Anticommutation bounds for the XY model on a ring of 10 with one edge capped

With Pauli matrices X, Y, Z on 11 sites, H is the sum of
4XᵢXⱼ − YᵢYⱼ on i–j = 1–2, 1–10, 1–11, 2–3, 2–11, 3–4, 4–5, 5–6, 6–7, 7–8, 8–9, 9–10
Bound its lowest eigenvalue E₀.

Bounds, including those on the stars' eigenvalues, are rounded outwards (lower ones down, upper ones up). Percentages come from the printed bounds.

The 24 terms alone give E₀ ≥ −12×4 − 12×1 = −60. If strings P anticommute in pairs, (Σ cP)² = Σ c². Split H into such groups, and add up their minima:
  4X₁X₂ − Y₁Y₁₀ ≥ −√17
  −Y₁Y₂ + 4X₁X₁₁ ≥ −√17
  4X₁X₁₀ − Y₉Y₁₀ ≥ −√17
  −Y₁Y₁₁ + 4X₂X₁₁ ≥ −√17
  4X₂X₃ − Y₂Y₁₁ ≥ −√17
  −Y₂Y₃ + 4X₃X₄ ≥ −√17
  −Y₃Y₄ + 4X₄X₅ ≥ −√17
  −Y₄Y₅ + 4X₅X₆ ≥ −√17
  −Y₅Y₆ + 4X₆X₇ ≥ −√17
  −Y₆Y₇ + 4X₇X₈ ≥ −√17
  −Y₇Y₈ + 4X₈X₉ ≥ −√17
  −Y₈Y₉ + 4X₉X₁₀ ≥ −√17
So E₀ ≥ −12×√17 ≥ −49.478.

Or split H into stars, each with half of each of one site's bonds. Their lowest eigenvalues are at least −6.106 for {1,2} and −4.124 for {3…11}, so E₀ ≥ −49.328.

From above, take a stabilizer state with X₁X₂ = X₁X₁₀ = X₂X₃ = X₂X₁₁ = X₃X₄ = X₄X₅ = X₅X₆ = X₆X₇ = X₇X₈ = X₈X₉ = −1. Then X₉X₁₀ = X₁X₂·X₁X₁₀·X₂X₃·X₃X₄·X₄X₅·X₅X₆·X₆X₇·X₇X₈·X₈X₉ = −1 and X₁X₁₁ = X₁X₂·X₂X₁₁ = +1 (frustrated). The other 12 terms average 0, as each anticommutes with one of these (Y₁Y₂ with X₁X₁₀, Y₁Y₁₀ with X₁X₂, Y₁Y₁₁ with X₁X₂, Y₂Y₃ with X₁X₂, Y₂Y₁₁ with X₁X₂, Y₃Y₄ with X₂X₃, Y₄Y₅ with X₃X₄, Y₅Y₆ with X₄X₅, …). So E₀ ≤ −11×4 + 4 = −40.

A Lanczos vector on 2048 states certifies E₀ ≤ −40.87699. Relative to that upper bound, the groups are 21% off, the stars 21% and the stabilizer state 2.1%. A moment bound minimizes ⟨H⟩ requiring only ⟨O†O⟩ ≥ 0, for O in the span of 1 and:
  the 33 single Paulis (90 moments after symmetry): E₀ ≥ −53.787, 32% off
  the 24 terms, knowing only which anticommute (Lovász): E₀ ≥ −49.478, 21% off
  the terms, with their true products (141 moments): E₀ ≥ −41.785, 2.2% off
  + all strings on a site or bond (648 moments, 0.2 s): E₀ ≥ −41.279, 0.98% off
  + products of touching terms (1140 moments, 0.7 s): E₀ ≥ −40.910, 0.081% off
  + products of any two terms (3772 moments, 25 s): E₀ ≥ −40.8779, 0.0022% off

Uncertified means of each type of term:
term | Lovász | last relaxation | a ground state
XX | −0.970 | −0.814 | −0.814
YY | 0.243 | 0.152 | 0.151